Weighted clusters for the spin-1/2 Heisenberg model in a field on the triangle-decorated quartz net, J = (1, 1), h = 1

Spins 1/2 sit on the infinite quartz net with an extra site joined to both ends of every bond. Its 3D cell has nine sites (A1 to A3, B1 to B6), and A2(0,−1,0) is A2 shifted by (0,−1,0) cells. Each cell's 18 bonds form two symmetry classes:
class 1, J₁ = 1: A1–A2, A1–A2(0,−1,0), A1–A3, A1–A3(−1,−1,0), A2–A3(0,0,1), A2–A3(−1,0,1) (original bonds, making a connected net)
class 2, J₂ = 1: A1–B1, A1–B2, A1–B3, A1–B4, A2–B2, A2–B4(0,1,0), A2–B5, A2–B6, A3–B1(1,1,0), A3–B3, A3–B5(0,0,−1), A3–B6(1,0,−1) (making a connected net)
H = Σ J Sᵢ·Sⱼ − h Σ Sᶻᵢ counts each bond once, with h = 1 and ħ = 1. Bound the ground-state energy per site, e.

Bounds are rounded outwards (lower ones down, upper ones up), and the levels in the term-by-term sum down. Gaps and percentages come from the printed numbers.

Let c₁, c₂ be the means of ⟨S·S⟩ over each class and m(A), m(B) those of ⟨Sᶻ⟩ over each letter's sites. Then e = (2/3)c₁ + (4/3)c₂ − (1/3)m(A) − (2/3)m(B). Let each bond take the field 0.125 |J| from an A site and 0.5 |J| from a B site. One bond splits by its total Sᶻ, with levels −0.75, 0.25, 0.125, 0.375 in class 1; −0.25 ± √(0.5² + 0.1875²), −0.0625, 0.5625 in class 2. Term by term, e ≥ −(2/3) × 0.75 − (4/3) × 0.7841 > −1.5455.

Any state bounds e from above. These repeat a unit along the given cell vectors, perhaps with commuting or disjoint gates on top, so that interval arithmetic can evaluate them on the infinite lattice.
optimized unit | repeated by | e ≤
18 unentangled spins | (1,0,0) (0,1,0) (0,0,2) | −0.5208
18 spins with 36 commuting gates exp(−iθSᶻSᶻ), one a bond, in local axes | (1,0,0) (0,1,0) (0,0,2) | −0.5943
one 14-site and one 13-site cluster | (1,0,0) (0,1,0) (0,0,3) | −0.5697
one 16-site and two 1-site clusters joined by four 4-site gates | (1,0,0) (0,1,0) (0,0,2) | −0.5953

For Anderson's cluster bound, spread one cell's total couplings, 6 for c₁, 12 for c₂, −3 for m(A) and −6 for m(B), over the matching terms in a cluster, to make an operator W. Averaged over its symmetry copies, ⟨W⟩ = 9e in the ground state, so e ≥ λ/9 for its lowest eigenvalue λ. The weights can be tuned, and other terms added with weights that cancel over equivalent places, since neither changes that average. These are six of 50 clusters tried with tuned weights, each the best trade-off of bound and simplicity in its size range, except V, picked as a weaker contrast:
I, A1 with four of its eight neighbours: A1, B1, A3(−1,−1,0), B2, A2
II, A1 with six of its eight neighbours: A1, B1, A3(−1,−1,0), B2, A2, B3, A3
III, A1 with its eight neighbours: A1, B1, B2, B3, B4, A2, A3, A2(0,−1,0), A3(−1,−1,0)
IV, a class-2 bond with its seven neighbours and three further sites: A1, B1, A3(−1,−1,0), B4, A2(0,−1,0), B3, A3, B2, A2, B6(0,−1,−1), A2(0,−1,−1), B3(−1,−1,0)
V, a class-1 octagon with four of its 40 neighbours: A1, A3, A1(1,1,0), A2(1,0,0), A1(1,0,0), A3(0,−1,0), A1(0,−1,0), A2(0,−1,0), B3, B4, B1(1,0,0), B2(1,0,0)
VI, B1 with its two neighbours and eleven further sites: B1, A1, A3(−1,−1,0), B4, B6(0,−1,−1), A2(0,−1,0), A2(0,−1,−1), B3, B3(−1,−1,0), A3, A1(−1,−1,0), A1(0,−1,0), A3(0,−1,0), B3(0,−1,0)

The table has certified lower bounds on e, with the number of free weights in brackets. The gap is from a row's best bound to the best trial state's energy, relative to that energy's magnitude, 0.5953.
cluster | sites | bonds by class | equal weights | tuned weights | added pair terms | added three-site terms | gap | seconds
I | 5 | 2+4 | −0.7311 | −0.7200 (2) | −0.7191 (4) | −0.7191 (5) | 21% | 0.2
II | 7 | 3+6 | −0.6865 | −0.6730 (12) | −0.6730 (32) | −0.6730 (83) | 13% | 0.5
III | 9 | 4+8 | −0.6786 | −0.6472 (2) | −0.6466 (4) | −0.6466 (5) | 8.6% | 1
IV | 12 | 5+11 | −0.7131 | −0.6453 (24) | −0.6412 (104) | not run | 7.7% | 15
V | 12 | 8+8 | −0.8236 | −0.7018 (4) | −0.7006 (12) | −0.6996 (31) | 18% | 6
VI | 14 | 8+12 | −0.7271 | −0.6592 (15) | −0.6560 (57) | not run | 10% | 35
On IV, tuned weights close 58% of the gap from −0.7131 and added pair terms 3.5%. The 9 sites of III beat the 12 of V by 0.053.

Number the sites of III from 1 to 9. Each row's terms share its weight evenly.
for | terms | equal weight | mean in a ground state of that W | tuned weight
c₁ | 1–6, 1–7, 1–8, 1–9 | 6 | −0.323 | 6
c₂ | 1–2, 1–3, 1–4, 1–5 | 6 | −0.301 | 7.42
c₂ | 2–9, 3–6, 4–7, 5–8 | 6 | 0.250 | 4.58
m(A) | 1 | −0.6 | −0.399 | −1.84
m(A) | 6, 7, 8, 9 | −2.4 | 0.485 | −1.16
m(B) | 2, 3, 4, 5 | −6 | 0.490 | −6
Equal weights let c₂ be −0.301 on 1–2 but 0.250 on the equivalent 2–9. Tuning gives these two terms the weights 1.9 and 1.1, and both means become −0.123 in a mixture of the tuned W's lowest states. For total Sᶻ = 3/2, 5/2, 7/2, 9/2, W's lowest levels are −5.7848, −5.8002, −5.8270, 0.0000, and no other sector goes below the least of them. With these rounded weights, interval Cholesky factorization proves W ≥ −5.8271, so e ≥ −0.6475. The table's −0.6472 comes from a separate certificate, with the weights tuned to seven decimals.

That optimum still tells apart operators that the lattice makes equivalent. Added terms equalize the set below, the best of up to four tried, using one of the two further free weights.
added terms | mean beforehand | weight
SˣSˣ + SʸSʸ on 1–2, 1–3, 1–4, 1–5 | −0.075 | 2.41
SˣSˣ + SʸSʸ on 2–9, 3–6, 4–7, 5–8 | −0.079 | −2.41
The six earlier weights are now 6, 5.36, 6.64, −0.88, −2.12, −6. With this rounding, W ≥ −5.8195, so e ≥ −0.6467, a gain of 0.0008. The table's −0.6466 comes from a separate certificate, with all four free weights tuned to seven decimals.

The best lower bound is the table's entry for IV with added pair terms, whose certificate isn't printed. So −0.6412 ≤ e ≤ −0.5953, which is 0.0745 to 0.1204 below the unentangled state's −0.5208.
uncertified mean | optimum of cluster IV | best trial state | difference × coefficient in e
c₁ | −0.2913 | −0.1841 | 0.0715
c₂ | −0.1244 | −0.1589 | −0.0460
m(A) | −0.0930 | −0.1414 | 0.0161
m(B) | 0.4682 | 0.4619 | 0.0042
The last column adds up to 0.0458, which differs from cluster IV's gap of 0.0459 owing to rounding.

Retuning cluster IV, without added terms, at other values of h gives these bounds, beside its uncertified means:
h | e ≥ | c₁ | c₂ | m(A) | m(B)
0.25 | −0.4657 | −0.08 | −0.27 | −0.18 | 0.39
0.5 | −0.5179 | −0.16 | −0.22 | −0.18 | 0.43
0.75 | −0.5779 | −0.24 | −0.17 | −0.14 | 0.45
1.25 | −0.7182 | −0.32 | −0.10 | −0.05 | 0.47
1.5 | −0.7944 | −0.33 | −0.08 | −0.02 | 0.48
2 | −0.9533 | −0.34 | −0.06 | 0.01 | 0.48
Used as a trial state at another h, the original ground state has energy e + (−(1/3)m(A) − (2/3)m(B))(h − 1), which can't be below that row's bound. Since e ≤ −0.5953, h = 2 gives (1/3)m(A) + (2/3)m(B) ≤ (−0.9533 + 0.5953)/(−1) ≤ 0.358 and h = 0.25 gives (1/3)m(A) + (2/3)m(B) ≥ (−0.4657 + 0.5953)/0.75 ≥ 0.172.